Two electrons in a harmonic trap with a dimple, in one dimension

Two electrons (ħ = m = 1) move in the continuum on the whole line, in the potential v(x) = 0.5x² − exp(−(x − 0.5)²). They have the softened Coulomb repulsion w(r) = 0.5/√(r² + 1). E is the lowest singlet, and E′ the lowest triplet.

Bounds, including those on v, orbital energies and Onsager's cost, are rounded outwards (lower ones down, upper ones up). Tabulated gaps and the percentage recovered come from the printed numbers.

Cutting the line at ±5 with Neumann conditions can only lower E, and v ≥ 12.499 outside. With one or two electrons out there, their repulsion dropped and the rest bounded as below, the energy is at least −0.181 + 12.499 = 12.318 or 2 × 12.499 = 24.998. So a lower bound for |x| < 5 holds on the whole line, up to 12.318.

Inside the cuts, orbitals 1 to 3 have energies of at least −0.181, 1.113, 2.221. Dropping w gives E ≥ −2 × 0.181 = −0.362.

Onsager: w is positive definite, so the two electrons with countercharges 1 and 0.9 at −0.25 and 0.75 have energy ≥ 0, self-terms included. In place of their repulsion, v gains w(|x + 0.25|) + 0.9w(|x − 0.75|), at a cost of ½(2 + 1² + 0.9²)w(0) + 0.9w(1) ≤ 1.271. The new levels inside the cuts give E ≥ 2 × 0.609 − 1.271 = −0.053, recovering 76% of w's effect (about 0.408).

A preliminary trial state gives E ≤ 0.05. Bazley's inequality w ≥ P[P(w + c)⁻¹P]⁻¹P − c holds for any projection P and shift c > 0. If P keeps the orbital products with energy under the cutoff 0.05 + c, all others stay at or above 0.05, and a finite matrix gives the bound. For the orbitals (1,1) alone, ⟨w⟩ ≈ 0.410 would become 1/0.9063 − 0.7 ≈ 0.403 at c = 0.7. The cutoff 0.75 keeps one singlet and gives 0.042. The final trial state's main configurations in the first eight orbitals have these uncertified weights.
orbitals | energy | in that matrix's lowest state | in the final trial state
(1,1) | −2 × 0.181 = −0.362 | 1.0000 | 0.9990
(1,3) | −0.181 + 2.221 = 2.040 | left out | 0.0005
(2,2) | 2 × 1.113 = 2.226 | left out | 0.0004
all others | – | under 0.0005 | 0.0001

Rayleigh–Ritz with walls at ±5 gives upper bounds, and gaps are relative to w's effect, 0.408.
c | cutoff | Neumann states | lower | upper | gap | time
0.7 | 0.75 | 1 | 0.0422 | 0.0487 | 1.6% | 20 ms
3 | 3.05 | 4 | 0.04607 | 0.04652 | 0.11% | 20 ms
7 | 7.05 | 16 | 0.046217 | 0.046245 | 0.0069% | 20 ms
15 | 15.05 | 64 | 0.0462242 | 0.0462263 | 0.00051% | 30 ms
So 0.0462242 ≤ E ≤ 0.0462263. Even without w, the enclosures of the orbital energies would leave a gap of 1.2×10⁻⁶. The trial state has ⟨w⟩ ≈ 0.405 and largest natural occupations 1.999, 0.001, under 0.001, under 0.001.

The same method encloses the other state.
state | bound without w (inside the cuts) | main orbitals and weight | lower | upper | minus E
lowest triplet | 0.932 | (1,2), over 99% | 1.2304336 | 1.2304359 | [1.1842073, 1.1842117]

Other repulsions give:
w | E | E′ − E
0.05/√(r² + 1) | [−0.32018, −0.32016] | [1.28307, 1.28310]
0.125/√(r² + 1) | [−0.25883, −0.25882] | [1.26659, 1.26661]
0.25/√(r² + 1) | [−0.15683, −0.15682] | [1.23911, 1.23913]
0.75/√(r² + 1) | [0.24792, 0.24793] | [1.12942, 1.12944]